Chiral XY chain with a biquadratic coupling in the potential 0.1(1 − cos 2x) + 0.2(1 − cos 3x)

An infinite classical chain has planar spins at angles xᵢ, and H = Σ [W(xᵢ₊₁ − xᵢ) + V(xᵢ)], with W(d) = 1 − cos(d − a) + 0.2(1 − cos 2d) and V(x) = 0.1(1 − cos 2x) + 0.2(1 − cos 3x). Bound the least energy per site, E₀, over all configurations and mean twists, for a = 40°, 55°, 100°, 110°, 135° and 155°.

Bounds are rounded outwards (lower ones down, upper ones up). Gaps come from the printed bounds.

Give the link from x to y the energy W(y − x) + (V(x) + V(y))/2 + u(y) − u(x). For any bounded u the last two terms telescope, so the cheapest link bounds E₀ from below. The symmetry (x, y) → (−y, −x) allows an odd u, so take u = Σ bₘ sin mx, with m = 1 to n. A linear program chooses the bₘ, and interval arithmetic on a refined grid, with a bound on the curvature between its points, proves each minimum. By periodicity only |y − x − a| ≤ π matters.

For a = 40°, the trial state, from a search of periodic ones, has every x = 0°. It gives E₀ ≤ 0.23396, while states with mean steps of 51.4° and 60° lie 117% and 149% higher (such comparisons use unrounded energies, and omit rivals with periods over 7 sites, which can lie closer or slightly lower). With u = 0 a cheapest link runs from about −9° to 9°, and changes sin x by 0.31, which a chain cannot do on average. Percentages are relative to the upper bound.

n | bₘ | lower bound | gap
0 | – | 0.1375 | 41%
1 | 0.29 | 0.2026 | 13%
2 | 0.08, 0.14 | 0.2151 | 8.1%
3 | 0.3381, 0.0687, 0.0532 | 0.23393 | 0.013%

For a = 55°, the trial state has every x = 0°. It gives E₀ ≤ 0.42643, while states with mean steps of 51.4° and 60° lie 15% and 25% higher. With u = 0 a cheapest link runs from about −12° to 12°, and changes sin x by 0.42.

n | bₘ | lower bound | gap
0 | – | 0.255 | 40%
1 | 0.18 | 0.322 | 24%
2 | 0.03, 0.10 | 0.3373 | 21%
3 | 0.140, 0.103, 0.079 | 0.4114 | 3.5%
5 | not listed | 0.41826 | 1.9%
8 | not listed | 0.42641 | 0.0047%

For a = 100°, the trial state takes x = 0°, 123.2°, 236.8° and repeats 360° further on, a mean step of 120°. It gives E₀ ≤ 0.45716, while states with mean steps of 102.9° and 90° lie 14% and 25% higher. With u = 0 a cheapest link runs from about 1° to 124°, and changes sin x by 0.81.

n | bₘ | lower bound | gap
0 | – | 0.4318 | 5.5%
1 | 0.0302 | 0.45552 | 0.36%
2 | 0.0074, −0.0203 | 0.45713 | 0.0066%

For a = 110°, the trial state takes x = 123°, 237°, 360° and repeats 360° further on, a mean step of 120°. It gives E₀ ≤ 0.41217, while states with mean steps of 102.9° and 144° lie 26% and 29% higher. With u = 0 a cheapest link runs from about −129° to 2°, and changes sin x by 0.81.

n | bₘ | lower bound | gap
0 | – | 0.3662 | 11%
1 | 0.037 | 0.3952 | 4.1%
2 | 0.0085, −0.0290 | 0.3984 | 3.3%
3 | 0.0069, −0.0208, 0.0567 | 0.41207 | 0.024%

For a = 135°, the trial state takes x = 17.8°, 180°, 342.2°, 478.8°, 601.2° and repeats 720° further on, a mean step of 144°. It gives E₀ ≤ 0.37810, while states with mean steps of 154.3° and 120° lie 1.2% and 14% higher. With u = 0 a cheapest link runs from about −139° to 8°, and changes sin x by 0.80.

n | bₘ | lower bound | gap
0 | – | 0.239 | 37%
1 | 0.05 | 0.274 | 28%
2 | 0.008, −0.057 | 0.2835 | 25%
3 | −0.0222, −0.0825, 0.0802 | 0.3648 | 3.5%
5 | not listed | 0.37067 | 2.0%
8 | not listed | 0.37759 | 0.13%

For a = 155°, the trial state takes x = −6.3°, 169.8° and repeats 360° further on, a mean step of 180°. It gives E₀ ≤ 0.29345, while states with mean steps of 154.3° and 144° lie 12% and 31% higher. With u = 0 a cheapest link runs from about −147° to 11°, and changes sin x by 0.74.

n | bₘ | lower bound | gap
0 | – | 0.191 | 35%
1 | 0.057 | 0.2274 | 23%
2 | 0.0106, −0.0880 | 0.2403 | 18%
3 | −0.018, −0.138, 0.027 | 0.2778 | 5.3%
5 | not listed | 0.29317 | 0.095%

The lower bounds took 7 s.